Casimir bounds for V₁₃ as a ring of 13

All 13 sites are V⁴⁺ (s = 1/2). H = Σ J Sᵢ·Sⱼ over 13 bonds (model values, cm⁻¹):
J = 60 on 1–2, 1–13, 2–3, 3–4, 4–5, 5–6, 6–7, 7–8, 8–9, 9–10, 10–11, 11–12, 12–13
Bound E₀, the lowest of its 8192 energies, by splitting H into solvable pieces.

Bounds are rounded outwards (lower ones down, upper ones up). Gaps, the slack and its shares come from the printed numbers.

If H is a sum of pieces, E₀ is at least the sum of their lowest eigenvalues. S(A) sums the spins on the sites A, so S(A)² = Σ s(s+1) + 2Σ Sᵢ·Sⱼ. Two such spins of sizes a and b, coupled to c (written a ⊗ b → c), have S(A)·S(B) = [c(c+1) − a(a+1) − b(b+1)]/2. Images are under the 26 symmetries generated by (2 13)(3 12)(4 11)(5 10)(6 9)(7 8) and (1 2 3 4 5 6 7 8 9 10 11 12 13).

Minimizing each bond, E₀ ≥ −13×60×(1/2)×(1/2 + 1) = −585. That would need S₁·S(2,13) = −2×0.75 = −1.5, below its minimum −1.

A star is a site with some of its neighbours. A linear program shares the couplings among stars:
  30 S₁·S(2,13) ≥ −30×(1/2)×(1 + 1) = −30 [13 images]
Pairs in several pieces get their full J: 2×30 = 60 on 1–2 (and pairs equivalent by symmetry). So E₀ ≥ −13×30 = −390.

Any state's mean energy bounds E₀ from above. A collinear state with 2, 4, 6, 8, 10, 12 down frustrates 1–13 and gives −12×15 + 15 = −165. In a coupled state Sᵢ acts as gᵢS(A) (projection theorem), with g = 1 at first. Joining A to B adds the energy K times the product S(A)·S(B), where K = Σ J gᵢgⱼ over the bonds between them:
  Align S(7,9) to 1: g = 1/2.
  Align S(10,12) to 1: g = 1/2.
  S(7,9) with S₈, 1 ⊗ 1/2 → 1/2: product (0.75 − 2 − 0.75)/2 = −1, K = 2×60×(1/2) = 60, energy −60; g scales by (2 − 1)/0.75 = 4/3 and −1/3.
  S(10,12) with S₁₁, 1 ⊗ 1/2 → 1/2: product (0.75 − 2 − 0.75)/2 = −1, K = 2×60×(1/2) = 60, energy −60; g scales by (2 − 1)/0.75 = 4/3 and −1/3.
  S₁ with S(10,11,12), 1/2 ⊗ 1/2 → 1: product (2 − 0.75 − 0.75)/2 = 0.25, K = 0, energy 0; g scales by 1/2 and 1/2.
  S(1,10,11,12) with S₁₃, 1 ⊗ 1/2 → 1/2: product (0.75 − 2 − 0.75)/2 = −1, K = 60×(1/2) + 60×(1/3) = 50, energy −50; g scales by (2 − 1)/0.75 = 4/3 and −1/3.
  S₅ with S(7,8,9), 1/2 ⊗ 1/2 → 1: product (2 − 0.75 − 0.75)/2 = 0.25, K = 0, energy 0; g scales by 1/2 and 1/2.
  S(1,10,11,12,13) with S₃, 1/2 ⊗ 1/2 → 1: product (2 − 0.75 − 0.75)/2 = 0.25, K = 0, energy 0; g scales by 1/2 and 1/2.
  S(1,3,10,11,12,13) with S₂, 1 ⊗ 1/2 → 1/2: product (0.75 − 2 − 0.75)/2 = −1, K = 60×(1/3) + 60×(1/2) = 50, energy −50; g scales by (2 − 1)/0.75 = 4/3 and −1/3.
  S(5,7,8,9) with S₆, 1 ⊗ 1/2 → 1/2: product (0.75 − 2 − 0.75)/2 = −1, K = 60×(1/2) + 60×(1/3) = 50, energy −50; g scales by (2 − 1)/0.75 = 4/3 and −1/3.
  S(1,2,3,10,11,12,13) with S(5…9), 1/2 ⊗ 1/2 → 1: product (2 − 0.75 − 0.75)/2 = 0.25, K = 60×(8/27)×(4/9) = 640/81, energy 160/81; g scales by 1/2 and 1/2.
  S(1,2,3,5…13) with S₄, 1 ⊗ 1/2 → 1/2: product (0.75 − 2 − 0.75)/2 = −1, K = 2×60×(1/3) = 40, energy −40.
So E₀ ≤ −2×60 − 3×50 + 160/81 − 40 = −24950/81, with S = 1/2.

method | certified E₀ | relative gap to −337.77
13 bonds | ≥ −585.00 | 73%
+ 13 stars | ≥ −390.00 | 15%
+ mixtures of S(A)², S(B)², S(A)·S(B) on pairs, ≤ 6 connected sites, stars or bicliques (<0.1 s) | ≥ −390.00 | 15%
SDP, ⟨O†O⟩ ≥ 0 for O linear in the spins (6 moments, <0.1 s) | ≥ −568.01 | 68%
SDP, O quadratic (111 moments, 0.2 s) | ≥ −347.33 | 2.8%
collinear | ≤ −165.00 | 51%
coupled | ≤ −308.02 | 8.8%
diagonalization (blocks ≤ 572, 0.2 s) | −337.78 to −337.77 | 0

Uncertified ⟨Sᵢ·Sⱼ⟩, averaged over images, in one of the degenerate ground states (coupled state in brackets): −0.433 (−0.395) on 1–2. The last split's slack, −337.77 + 390 = 52.23, divides among its pieces by how far their means in that state (from unrounded correlations) exceed their minima:
piece | mean | minimum | share with images
30 S₁·S(2,13) | −25.98 | −30 | 100%

Diagonalization finds S = 1/2 for the ground state. It puts other total spins, led by 3/2, above −300.12, so at least 37.65 cm⁻¹ higher.